Casimir bounds for Mn₈ as an 8-site fragment of the face-centred cubic lattice

Sites 1, 3, 6, 7 are Mn³⁺ (s = 2); sites 2, 4, 5, 8 are Mn²⁺ (s = 5/2). H = Σ J Sᵢ·Sⱼ over 12 bonds (model values, cm⁻¹):
J = 12 on 1–3, 6–7
J = 10 on 1–2, 2–3, 3–5, 4–6, 4–7, 5–7
J = 6 on 2–4, 2–5, 4–5
J = 4 on 5–8
Bound E₀, the lowest of its 810,000 energies, by splitting H into solvable pieces.

Bounds, including those in the coupled state's steps, are rounded outwards (lower ones down, upper ones up). Gaps, the slack and its shares come from the printed numbers.

If H is a sum of pieces, E₀ is at least the sum of their lowest eigenvalues. S(A) sums the spins on the sites A, so S(A)² = Σ s(s+1) + 2Σ Sᵢ·Sⱼ. Two such spins of sizes a and b, coupled to c (written a ⊗ b → c), have S(A)·S(B) = [c(c+1) − a(a+1) − b(b+1)]/2. Images are under (1 6)(2 4)(3 7).

Minimizing each bond, E₀ ≥ −6×10×2×(5/2 + 1) − 2×12×2×(2 + 1) − 3×6×(5/2)×(5/2 + 1) − 4×(5/2)×(5/2 + 1) = −756.5. That would need S₅·S(2,3,4,7,8) = −3×8.75 − 2×7 = −40.25, below its minimum −31.25.

A star is a site with some of its neighbours. A linear program shares the couplings among stars:
  3 S₂·S(1,3,4,5) ≥ −3×(5/2)×(9 + 1) = −75; likewise S₄·S(2,5,6,7)
  2 S₅·S(2,3,7,8) ≥ −2×(5/2)×(9 + 1) = −50; likewise S₅·S(3,4,7,8)
  S₂·S(1,3,5) ≥ −(5/2)×(13/2 + 1) = −18.75; likewise S₄·S(5,6,7)
  6 S₃·S(1,2,5) ≥ −6×2×(7 + 1) = −96; likewise S₇·S(4,5,6)
  6 S₁·S(2,3) ≥ −6×2×(9/2 + 1) = −66; likewise S₆·S(4,7)
Pairs in several pieces get their full J: 6 + 3 + 1 = 10 on 1–2, 2–3; 2×6 = 12 on 1–3; 2×3 = 6 on 2–4; 3 + 2 + 1 = 6 on 2–5; 6 + 2×2 = 10 on 3–5; 2×2 = 4 on 5–8 (and pairs equivalent by symmetry). So E₀ ≥ −2×75 − 2×50 − 2×18.75 − 2×96 − 2×66 = −611.5. No weights do better: ⟨Sᵢ·Sⱼ⟩ = −6.25 on 1–2, 2–3, 2–4, 2–5, 4–5, 4–6, 4–7; −4.75 on 1–3, 6–7; −5 on 3–5, 5–7; −8.75 on 5–8 obeys all such inequalities at this energy. But it makes S(1,2,3)² = 20.75 + 2×(−2×6.25 − 4.75) = −13.75, below its minimum 0.75.

Adding triangles:
  4 S₅·S(3,7,8) ≥ −4×(5/2)×(13/2 + 1) = −75
  5 S(1,2,3)² ≥ 5×(1/2)×(3/2) = 3.75; likewise S(4,6,7)²
  3 S(2,4,5)² ≥ 3×(1/2)×(3/2) = 2.25
  2 S₃·S(1,5) ≥ −2×2×(9/2 + 1) = −22; likewise S₇·S(5,6)
  4 S₅·S(3,7) ≥ −4×(5/2)×(4 + 1) = −50
Pairs in several pieces get their full J: 10 + 2 = 12 on 1–3; 2×4 + 2 = 10 on 3–5 (and pairs equivalent by symmetry). Subtract the squares' s(s+1) terms, 19×8.75 + 20×6 = 286.25. So E₀ ≥ −75 + 2×3.75 + 2.25 − 2×22 − 50 − 286.25 = −445.5. Bicliques such as S(1,5)·S(2,3) gain nothing.

S(A)², S(B)² and S(A)·S(B) commute, so mixed pieces are solvable too, bonded or not:
  (14/5) S₅·S(2,3,4,7,8) + (3/8) S(2,3,4,7,8)² is least at 5/2 ⊗ 17/2 → 6: (14/5)×(−95/4) + (3/8)×(323/4) = −1159/32
  −(3/4) S₁·S(4,5,6) + (7/40) S(4,5,6)² is least at 2 ⊗ 4 → 6: −(3/4)×8 + (7/40)×20 = −5/2 [2 images]
  (9/4) S(1,2)·S(3,4) + (99/40) S(1,2)² + (3/8) S(3,4)² is least at 5/2 ⊗ 9/2 → 2: (9/4)×(−55/4) + (99/40)×(35/4) + (3/8)×(99/4) = 0 [2 images]
  6 S₃·S(1,2,5) + (57/40) S(1,2,5)² is least at 2 ⊗ 4 → 2: 6×(−10) + (57/40)×20 = −63/2 [2 images]
  (6/5) S₅·S(3,7,8) − (3/8) S(3,7,8)² is least at 5/2 ⊗ 13/2 → 4: (6/5)×(−75/4) − (3/8)×(195/4) = −1305/32
  (37/20) S₁·S(2,3) + (1/2) S(2,3)² is least at 2 ⊗ 7/2 → 3/2: (37/20)×(−9) + (1/2)×(63/4) = −351/40 [2 images]
  −(3/2) S₂·S(6,7) + (19/20) S(6,7)² is least at 5/2 ⊗ 1 → 7/2: −(3/2)×(5/2) + (19/20)×2 = −37/20 [2 images]
  −(49/20) S₅·S(1,6) + (3/4) S(1,6)² is least at 5/2 ⊗ 4 → 13/2: −(49/20)×10 + (3/4)×20 = −19/2
  −(3/4) S₈·S(2,4) + (3/8) S(2,4)² is least at 5/2 ⊗ 2 → 9/2: −(3/4)×5 + (3/8)×6 = −3/2
Pairs in several pieces get their full J: 99/20 + 57/20 + 37/20 + 7/20 = 10 on 1–2; 6 + 9/4 + 19/10 + 37/20 = 12 on 1–3; 9/4 − 3/4 − 3/2 = 0 on 1–4; 57/20 + 7/20 − 3/4 − 49/20 = 0 on 1–5; 3/2 − 2×3/4 = 0 on 1–6; 6 + 9/4 + 1 + 3/4 = 10 on 2–3; 2×9/4 + 2×3/4 = 6 on 2–4; 57/20 + 14/5 + 7/20 = 6 on 2–5; 2×3/4 − 3/2 = 0 on 2–7; 3/4 − 3/4 = 0 on 2–8, 3–7, 3–8; 6 + 14/5 + 6/5 = 10 on 3–5; 14/5 + 6/5 = 4 on 5–8 (and pairs equivalent by symmetry). Subtract the squares' s(s+1) terms, (73/5)×(35/4) + (76/5)×6 = 4379/20. So E₀ ≥ −1159/32 − 2×5/2 − 2×63/2 − 1305/32 − 2×351/40 − 2×37/20 − 19/2 − 3/2 − 4379/20 = −1981/5.

Any state's mean energy bounds E₀ from above. A collinear state with 2, 5, 6 down frustrates 1–3, 2–5, 4–7 and gives −5×50 − 48 − 2×37.5 − 25 + 37.5 + 48 + 50 = −262.5. In a coupled state Sᵢ acts as gᵢS(A) (projection theorem), with g = 1 at first. Joining A to B adds the energy K times the product S(A)·S(B), where K = Σ J gᵢgⱼ over the bonds between them:
  Align S(4,8) to 5: g = 1/2.
  Align S(5,6) to 9/2: g = 4/9 for s = 2 and 5/9 for s = 5/2.
  S₁ with S₂, 2 ⊗ 5/2 → 5/2: product (8.75 − 6 − 8.75)/2 = −3, K = 10, energy −30; g scales by (6 − 3)/8.75 = 12/35 and 23/35.
  S(5,6) with S₇, 9/2 ⊗ 2 → 5/2: product (8.75 − 24.75 − 6)/2 = −11, K = 10×(5/9) + 12×(4/9) = 98/9, energy −1078/9; g scales by (24.75 − 11)/8.75 = 11/7 and −4/7.
  S(1,2) with S(5,6,7), 5/2 ⊗ 5/2 → 5: product (30 − 8.75 − 8.75)/2 = 6.25, K = 6×(23/35)×(55/63) = 506/147, energy 6325/294; g scales by 1/2 and 1/2.
  S(1,2,5,6,7) with S₃, 5 ⊗ 2 → 3: product (12 − 30 − 6)/2 = −12, K = 12×(6/35) + 10×(23/70) + 10×(55/126) = 3058/315, energy < −116.495; g scales by (30 − 12)/12 = 3/2 and −1/2.
  S(1,2,3,5,6,7) with S(4,8), 3 ⊗ 5 → 2: product (6 − 12 − 30)/2 = −18, K = 6×(69/140)×(1/2) + 6×(1/2)×(55/84) + 4×(1/2)×(55/84) + 10×(1/2)×(11/21) + 10×(−3/7)×(1/2) = 183/35, energy −3294/35.
So E₀ ≤ −30 − 1078/9 + 6325/294 − 116.495 − 3294/35 < −338.87, with S = 2.

method | certified E₀ | relative gap to −374.57
12 bonds | ≥ −756.50 | 102%
+ 58 stars | ≥ −611.50 | 63%
+ 5 triangles | ≥ −445.50 | 19%
+ 4 bicliques | ≥ −445.50 | 19%
14 pieces as above | ≥ −396.20 | 5.8%
best mixed pieces found (0.3 s) | ≥ −394.19 | 5.2%
SDP, ⟨O†O⟩ ≥ 0 for O linear in the spins (16 moments, <0.1 s) | ≥ −452.11 | 21%
SDP, O quadratic (230 moments, 0.1 s) | ≥ −380.46 | 1.6%
collinear | ≤ −262.50 | 30%
coupled | ≤ −338.87 | 9.5%
matrix-product state (80 multiplets kept, S = 2, 1 s) | ≤ −374.57 | 0

Uncertified ⟨Sᵢ·Sⱼ⟩, averaged over images, in the matrix-product state (coupled state in brackets): −4.75 (−3.86) on 1–2, −3.54 (−3.47) on 1–3, 0.08 (−0.04) on 2–3, −6.00 (−4.44) on 2–4, −2.03 (−1.15) on 2–5, −5.50 (−5.67) on 3–5, −6.43 (−5.89) on 5–8. The last split's slack, −374.57 + 396.2 = 21.63, divides among its pieces by how far their means in that state (from unrounded correlations) exceed their minima:
piece | mean | minimum | share with images
6 S₃·S(1,2,5) + 1.425 S(1,2,5)² | −28.04 | −31.5 | 32%
2.25 S(1,2)·S(3,4) + 2.475 S(1,2)² + 0.375 S(3,4)² | 1.7 | 0 | 16%
1.2 S₅·S(3,7,8) − 0.375 S(3,7,8)² | −37.5 | −1305/32 | 15%
−1.5 S₂·S(6,7) + 0.95 S(6,7)² | −0.8 | −1.85 | 10%
1.85 S₁·S(2,3) + 0.5 S(2,3)² | −7.88 | −8.775 | 8%
−0.75 S₁·S(4,5,6) + 0.175 S(4,5,6)² | −1.87 | −2.5 | 6%
2.8 S₅·S(2,3,4,7,8) + 0.375 S(2,3,4,7,8)² | −35.1 | −1159/32 | 5%
−0.75 S₈·S(2,4) + 0.375 S(2,4)² | −0.5 | −1.5 | 5%
−2.45 S₅·S(1,6) + 0.75 S(1,6)² | −8.68 | −9.5 | 4%
Rounding makes the shares total 101%.